Hydrogen in a hard sphere with an electric field and a magnetic field

In atomic units and without spin, H = ½(p + A)² − 1/r + 0.2z, with A = 0.45(−y, x, 0), in the continuum ball r < 3, with ψ = 0 at its wall. Enclose E, the lowest level with L_z = 0. Levels are counted within that sector.

Bounds are rounded outwards (lower ones and floors down, upper ones up). Gaps come from the printed numbers.

Split off U = 0.2z + 0.10125(x² + y²), which is at least −0.6 in the ball. The rest, including 0.45L_z, separates, and local energies bound its first levels:
level | orbital | at least | with U = −0.6
1 | 1s | −0.424 | −1.024
2 | 2p | 0.481 | −0.119
3 | 2s | 1.111 | 0.511
4 | 3d | 1.292 | 0.692

Try f = (3 − r)Y(0, 0), where Y(ℓ, m) are normalized spherical harmonics with Condon–Shortley signs.
  zY(0, 0) = r[(√3/3)Y(1, 0)], and ⟨r⟩ = 3/2.
  (x² + y²)Y(0, 0) = r²[(2/3)Y(0, 0) − (2√5/15)Y(2, 0)], and ⟨r²⟩ = 18/7.
With ⟨½p²⟩ = 5/9 and ⟨1/r⟩ = 5/6, ⟨H⟩ ≈ 5/9 − 5/6 + 0.17357, so E ≤ −0.104, and the variance is 0.4465. Temple's bound E ≥ ⟨H⟩ − variance/(ρ − ⟨H⟩) needs a floor ρ under level 2 but above ⟨H⟩, and −0.119 is too low.

To raise it, replace U by sU − 0.6(1 − s), so that every level rises with s. A floor ρ for one level then stays valid at larger s. There, each negative root of (H − ρ)v = μ(H − ρ)²v in a basis gives a floor ρ + 1/μ for one of the levels below (Lehmann). With 105 polynomials, and each s chosen beforehand from their Ritz values:
s | floor used | new floors, from level 1 | seconds, given the matrices
0.15 | 0.692 for level 4 | −0.919, −0.012, 0.632 | 0.004
1 | 0.632 for level 3 | −0.345, 0.550 | 0.004
With ρ = 0.550 as the floor for level 2, the single function f gives about −0.1042 − 0.4465/0.6542, so E ≥ −0.79. Two orthogonal functions, each normalized, do better:
function | row of H | row of H² | coefficient
(3 − r)Y(0, 0) | −0.104, 0.556 | 0.4574, 0.8491 | 5
(3 − r)(r − 3/2)Y(0, 0) | 0.556, 1.369 | 0.8491, 4.0483 | −1
That mixture has ⟨H⟩ ≈ −6.791/26 ≈ −0.261, ⟨H²⟩ ≈ 6.9923/26 ≈ 0.2689 and variance 0.201, so −0.51 ≤ E ≤ −0.26.

Lehmann's lower bound is Temple's for the best mixture. Here it and Ritz's upper bound use polynomials in r, x, y and z that vanish at the wall, and Δ ≈ 0.895 is the distance to level 2.
degree | functions | Lehmann from −0.119 | Lehmann from 0.550 | Ritz | gap/Δ | seconds, given the matrices
1 | 1 | no bound | −0.79 | −0.10 | 0.77 | 0.003
2 | 3 | −1.30 | −0.51 | −0.30 | 0.23 | 0.003
3 | 6 | −0.430 | −0.356 | −0.342 | 0.016 | 0.003
4 | 10 | −0.3492 | −0.34542 | −0.34491 | 5.7e-4 | 0.003
5 | 15 | −0.34530 | −0.345044 | −0.344994 | 5.6e-5 | 0.003
7 | 28 | −0.3450004 | −0.34499954 | −0.34499927 | 3.0e-7 | 0.004

The best function has ⟨z⟩ ≈ −0.234 (f has 0) and ⟨x² + y²⟩ ≈ 0.951 (f has 1.71), and its largest weights are 0.9728 on Y(0, 0), 0.0247 on Y(1, 0), 0.0024 on Y(2, 0), 7.5e-5 on Y(3, 0) and 3.4e-6 on Y(4, 0) (uncertified).

Scaling the applied fields:
factor | steps in s | level 2's floor before | after | lower | upper
0.1 | 0 | 0.421 | 0.421 | −0.42311 | −0.42310
0.3 | 1 | 0.301 | 0.488 | −0.41631 | −0.41630
0.7 | 1 | 0.061 | 0.516 | −0.38366 | −0.38365
1 | 2 | −0.119 | 0.550 | −0.34500 | −0.34499
1.3 | 3 | −0.299 | 0.589 | −0.29709 | −0.29708